Temple and Schur bounds for Cr₃ as a triangle

All 3 sites are Cr³⁺ (s = 3/2). H = Σ J Sᵢ·Sⱼ over 3 bonds (model values, cm⁻¹):
J = 12 on 1–2
J = 10 on 2–3
J = 8 on 1–3
Bound E(S), the lowest energy of total spin S, and find the ground state's spin.

Bounds are rounded outwards (lower ones down, upper ones up), and the terms of Schur's sum are rounded up. Errors and differences come from the printed numbers.

With S(…) summing spins, H is H₀ = 8 S₁·S₃ + 10 S(1,3)·S₂ plus V = 2 S₁·S₂. If S(1,3) has spin a, H₀ has Kambe's levels ε = −a(a+1) + 5 S(S+1) − 48.75. Also 2 S₁·S₂ ≥ −2×(3/2)×(3/2 + 1) = −7.5.

By Weyl, a sector's nth level is at least its nth ε − 7.5; ρ is this bound for n = 2. Its first Kambe state has ⟨H⟩ = η ≥ E, where each bond of V adds J × projection factors × the dot product of the groups it joins. V's squared elements w to other states follow from 6j symbols, and only nonzero ones are listed. Temple gives E ≥ η − Σw/(ρ − η) if η < ρ. The Schur complement gives E ≥ L if L < ρ and Σ w/(ε − 7.5 − L) ≤ η − L.

S = 3/2, 4 multiplets: a = 3 at ε = −42, 2 at −36, 1 at −32, 0 at −30.
  η = −42 + 2×(1/2)×(−6) = −48, and ρ = −43.5.
  To a = 2 at −36: w = 2²×63/80 = 3.15
  Temple: E ≥ −48 − 3.15/4.5 ≥ −48.700.
  Schur: L = −48.616 works, as 3.15/5.116 ≤ 0.6158 ≤ 0.616.

S = 1/2, 2 multiplets: a = 2 at ε = −51, 1 at −47.
  η = −51 + 2×(1/2)×(−9/2) = −55.5, and ρ = −54.5.
  To a = 1 at −47: w = 2²×3/4 = 3
  Temple: E ≥ −55.5 − 3/1 ≥ −58.500.
  Schur: L = −56.803 works, as 3/2.303 ≤ 1.3027 ≤ 1.303.

Diagonalization certifies −48.3624 ≤ E(3/2) ≤ −48.3623. Errors from that upper end, relative to η − E ≈ −48 + 48.3623 = 0.3623, with Schur and Ritz keeping the lowest Kambe states exactly:
  Weyl: ≥ −49.5 (314%)
  Temple: ≥ −48.700 (93%)
  1 state: ≥ −48.616 (70%), ≤ −48 (100%)
  2 states: ≥ −48.380 (4.9%), ≤ −48.337 (7.0%)
  3 states: ≥ −48.3638 (0.41%), ≤ −48.3605 (0.50%)
Second-order perturbation theory, −48 − 3.15/6 ≈ −48.525, is too low by 45% of η − E.

For other spins Weyl gives E(5/2) ≥ −24.5 from a = 3, E(7/2) ≥ 10.5 from a = 3, E(9/2) ≥ 55.5 from a = 3. So S = 1/2 is lowest, by between −48.3624 + 55.5 = 7.1376 and −48.3623 + 56.803 = 8.4407 cm⁻¹.